The anatomy of a DQG certificate for HCCBO with C1–C2 at 2.1 Å, (10e, 10o)

The model geometry is linear, with these bond lengths in Å: B–O 1.21; B–C1 1.49; C1–C2 1.21; C2–H 1.07. From there C1–C2 is set to 2.1 Å, the pieces moving rigidly. H is the Coulomb Hamiltonian of 10 electrons in the 10 natural orbitals of a ¹A₁ CASSCF/cc-pVDZ solution, with 8 inner orbitals (8 a₁) kept full. This finite model is defined by its integrals in double precision, and its lower bounds say nothing about the continuum.

Orbitals (C2v labels; main atomic weights):
1 (b₁), 2 (b₂): π(B–O); O 2p 73%, B 2p 25%
3 (a₁): σ(C1–C2); C1 2p 31%, C2 2p 28%, C2 2s 21%
4 (b₁), 5 (b₂): π(C1–C2); C1 2p 48%, C2 2p 48%
6 (b₁), 7 (b₂): π*(C1–C2); C2 2p 52%, C1 2p 42%
8 (a₁): σ*(C1–C2); C1 2p 26%, C2 2s 24%, C2 2p 22%
9 (b₁), 10 (b₂): π*(B–O, B–C1); B 2p 60%, O 2p 19%, non-valence 14%

The determinant Φ with occupations |2222200000⟩ lies at −175.3499 hartree. E is H's lowest singlet eigenvalue, in millihartree (mEh) from there, and −E will be called the correlation energy. Which spin and symmetry blocks of the D, Q and G conditions carry the lower bound, and which squares hold its slack?

Energy bounds are rounded outwards (lower ones down, upper ones up). The gaps and percentages that follow come from the printed numbers, except the channels' shares in Φ and Ψ, which are rounded to add up to 100%.

⟨H⟩ is linear in the one- and two-electron density matrices (the moments), so its minimum under conditions that every state obeys is a lower bound, here certified in interval arithmetic. The minimizing moments are called the optimum. With annihilators a, occupations n = a†a and their total N, ⟨B†B⟩ ≥ 0 for any linear combination B of monomials aa (D), a†a† (Q) or a†a (G). For aaa (T1) or a†aa (T2), the three-electron terms cancel in ⟨B†B + BB†⟩ ≥ 0. T2′ is ⟨B†B + CC†⟩ ≥ 0, where C is of type a†aa and B adds single annihilators to it. The moments are spin-invariant, and obey the sum rules ⟨X(N − 10)⟩ = ⟨XS_z⟩ = 0 for X = 1 or a†a. So the 10 electrons form 15 singlet and 30 triplet pairs, as do the 10 holes. The singlet operators are P(p,q) = (a_p↑a_q↓ + a_q↑a_p↓)/√2, P(p,p) = a_p↑a_p↓ and C(p,q) = (a†_p↑a_q↑ + a†_p↓a_q↓)/√2, and the triplets are represented by R(p,q) = a_p↑a_q↑ and M(p,q) = a†_p↑a_q↓. Each condition thus splits into a singlet and a triplet channel, which are matrices with a row for each operator.

Full CI (5,068 ¹A₁ functions) gives a state Ψ with the leading weights |2222200000⟩ 0.396, |2221111000⟩ 0.119, |2220220000⟩ 0.110, |2222002000⟩ 0.110, |2220022000⟩ 0.044, |2211210100⟩ 0.042 and occupations 1.957, 1.957, 1.763, 1.406, 1.406, 0.594, 0.594, 0.243, 0.040, 0.040. With such a weight, Φ may lie well above the Hartree–Fock determinant, which would make relative gaps look smaller. Ψ proves E ≤ −395.71 and is numerically exact, so a lower bound's gap to that is its own slack. DQG gives E ≥ −423.5 in 0.8 s, a gap of 27.79 mEh, or 7.0% of the correlation energy.

The multipliers found write H − L = Σ w B†B, with L the bound and w ≥ 0 in mEh, up to the sum rules and the spin average. So in Φ the squares add up to −L = 423.5 mEh. These are the largest, with the leading terms of each normalized B (all such details are uncertified).
block | terms of B that annihilate Φ | its other terms | w | ⟨B†B⟩ in Φ | product
G singlet A₁ | 0.49 C(3,8) + 0.41 C(4,6) − 0.41 C(5,7) + … | 0.30 C(6,4) − 0.30 C(7,5) + 0.19 C(8,3) + 0.07 C(9,1) + 0.07 C(10,2) + … | 927 | 0.23 | 213
G singlet A₁ | 0.34 C(1,9) + 0.34 C(2,10) + 0.27 C(9,9) + … | 0.32 C(1,1) + 0.32 C(2,2) − 0.25 C(3,3) − 0.19 C(4,4) − 0.19 C(5,5) + … | 1922 | 0.023 | 44.2
G singlet A₁ | 0.53 C(1,9) + 0.53 C(2,10) − 0.26 C(3,8) + … | 0.20 C(3,3) − 0.17 C(1,1) − 0.17 C(2,2) + 0.12 C(9,1) + 0.12 C(10,2) + … | 566 | 0.067 | 37.9
D singlet A₁ | 0.49 P(6,6) + 0.49 P(7,7) + 0.45 P(8,8) + … | 0.32 P(4,4) + 0.32 P(5,5) + 0.12 P(3,3) + … | 97.9 | 0.22 | 21.5
That is 75% of the sum.

In Ψ they add up to the gap, and the bound would be exact if every B annihilated Ψ. These are the largest there.
block | terms of B that annihilate Φ | its other terms | w | ⟨B†B⟩ in Ψ | product
G singlet A₁ | 0.53 C(1,9) + 0.53 C(2,10) − 0.26 C(3,8) + … | 0.20 C(3,3) − 0.17 C(1,1) − 0.17 C(2,2) + 0.12 C(9,1) + 0.12 C(10,2) + … | 566 | 0.0045 | 2.55
G singlet A₁ | 0.49 C(3,8) + 0.41 C(4,6) − 0.41 C(5,7) + … | 0.30 C(6,4) − 0.30 C(7,5) + 0.19 C(8,3) + 0.07 C(9,1) + 0.07 C(10,2) + … | 927 | 0.0027 | 2.50
G triplet A₁ | 0.52 M(8,8) − 0.41 M(3,3) − 0.38 M(3,8) + … | 0.09 M(8,3) + 0.07 M(6,4) − 0.07 M(7,5) + … | 129 | 0.018 | 2.32
Q triplet A₁ | 0.93 R†(3,8) + 0.22 R†(4,6) − 0.22 R†(5,7) + … | none above 0.01 | 63.1 | 0.034 | 2.15
That is 34% of the sum.

Each channel's share of those two sums, over all its squares before rounding, and the bound without it:
channel | rows | in Φ | in Ψ | E ≥ without it | factor on the gap
D singlet | 55 | 12% | 7% | −432.2 | ×1.31
D triplet | 45 | < 1% | 7% | −426.0 | ×1.09
Q singlet | 55 | 10% | 7% | −432.5 | ×1.32
Q triplet | 45 | < 1% | 8% | −424.3 | ×1.03
G singlet | 100 | 75% | 50% | −3366 | ×107
G triplet | 100 | 3% | 21% | −438.9 | ×1.55

Without the G singlet, the optimum violates G, for example on orbitals 4, 5 [π(C1–C2)] and 6, 7 [π*(C1–C2)]. Take B₁ = a†₆↑a₄↑ and B₂ = a†₇↓a₅↓.
rounded mean of | Ψ | optimum
B₁†B₁ = n₄↑(1−n₆↑) = n₄↑ − n₄↑n₆↑ | 0.638 | 0.029
B₂†B₂ = n₅↓(1−n₇↓) = n₅↓ − n₅↓n₇↓ | 0.638 | 0.029
B₁†B₂ = a†₄↑a₆↑a†₇↓a₅↓ = −a†₄↑a†₇↓a₆↑a₅↓ | 0.061 | 0.333
In the last column the cross term's size exceeds the Cauchy–Schwarz limit √(0.029×0.029) = 0.029. For B = B₁ − B₂, ⟨B†B⟩ = 0.029 + 0.029 − 2×0.333 = −0.608, against 1.154 in Ψ.

Without the G triplet, the optimum violates G, for example on orbitals 4 [π(C1–C2)] and 7 [π*(C1–C2)]. Take B₁ = a†₄↑a₄↓ and B₂ = a†₇↑a₇↓.
rounded mean of | Ψ | optimum
B₁†B₁ = (1−n₄↑)n₄↓ = n₄↓ − n₄↑n₄↓ | 0.100 | 0.026
B₂†B₂ = (1−n₇↑)n₇↓ = n₇↓ − n₇↑n₇↓ | 0.100 | 0.023
B₁†B₂ = a†₄↓a₄↑a†₇↑a₇↓ = a†₄↓a†₇↑a₇↓a₄↑ | −0.032 | 0.052
In the last column the cross term's size exceeds the Cauchy–Schwarz limit √(0.026×0.023) = 0.024. For B = B₁ − B₂, ⟨B†B⟩ = 0.026 + 0.023 − 2×0.052 = −0.055, against 0.264 in Ψ.

Without the Q singlet, the optimum violates Q, for example on orbitals 3 [σ(C1–C2)] and 8 [σ*(C1–C2)]. Take B₁ = a†₈↑a†₈↓ and B₂ = a†₃↑a†₃↓.
rounded mean of | Ψ | optimum
B₁†B₁ = (1−n₈↑)(1−n₈↓) = 1 − n₈↑ − n₈↓ + n₈↑n₈↓ | 0.816 | 0.821
B₂†B₂ = (1−n₃↑)(1−n₃↓) = 1 − n₃↑ − n₃↓ + n₃↑n₃↓ | 0.056 | 0.025
B₁†B₂ = a₈↓a₈↑a†₃↑a†₃↓ = a†₃↑a†₃↓a₈↓a₈↑ | −0.210 | −0.232
In the last column the cross term's size exceeds the Cauchy–Schwarz limit √(0.821×0.025) = 0.143. For B = B₁ + 3B₂, ⟨B†B⟩ = 0.821 + 9×0.025 − 6×0.232 = −0.346, against 0.060 in Ψ.

Without the D singlet, the optimum violates D, for example on orbitals 4 [π(C1–C2)], 6 [π*(C1–C2)] and 8 [σ*(C1–C2)]. Take B₁ = a₄↓a₄↑, B₂ = a₆↓a₆↑ and B₃ = a₈↓a₈↑.
rounded mean of | Ψ | optimum
B₁†B₁ = n₄↑n₄↓ | 0.604 | 0.598
B₂†B₂ = n₆↑n₆↓ | 0.197 | 0.142
B₃†B₃ = n₈↑n₈↓ | 0.059 | 0.086
B₁†B₂ = a†₄↑a†₄↓a₆↓a₆↑ | −0.340 | −0.309
B₁†B₃ = a†₄↑a†₄↓a₈↓a₈↑ | −0.031 | −0.139
B₂†B₃ = a†₆↑a†₆↓a₈↓a₈↑ | 0.018 | −0.013
For B = B₁ + 2B₂ + B₃, the last column gives ⟨B†B⟩ = 0.598 + 4×0.142 + 0.086 − 4×0.309 − 2×0.139 − 4×0.013 = −0.314, against 0.101 in Ψ.

Without the D triplet, the optimum violates D, for example on orbitals 1 [π(B–O)] and 9 [π*(B–O, B–C1)]. For B = a₉↑a₁↑, B†B = n₁↑n₉↑ has the mean 0.002 in Ψ, but −0.003 in that optimum.

Dropping a single symmetry block of G gives these lower bounds, and factors on the gap.
symmetry | rows | singlet | triplet
A₁ | 36 | −3338 (×106) | −438.7 (×1.55)
A₂ | 32 | −431.7 (×1.30) | −423.5 (×1.00)
B₁ | 16 | −434.0 (×1.38) | −423.5 (×1.00)
B₂ | 16 | −434.0 (×1.38) | −423.5 (×1.00)

Adding three-index channels to DQG, one at a time:
added | rows | E ≥ | gap closed | seconds
T1 doublet | 330 | −410.85 | 46% | 2.8
T1 quartet | 120 | −419.8 | 13% | 1.5
T2′ doublet | 1010 | −399.55 | 86% | 17
T2′ quartet | 450 | −412.19 | 41% | 2.6
all four | 1910 | −399.53 | 86% | 23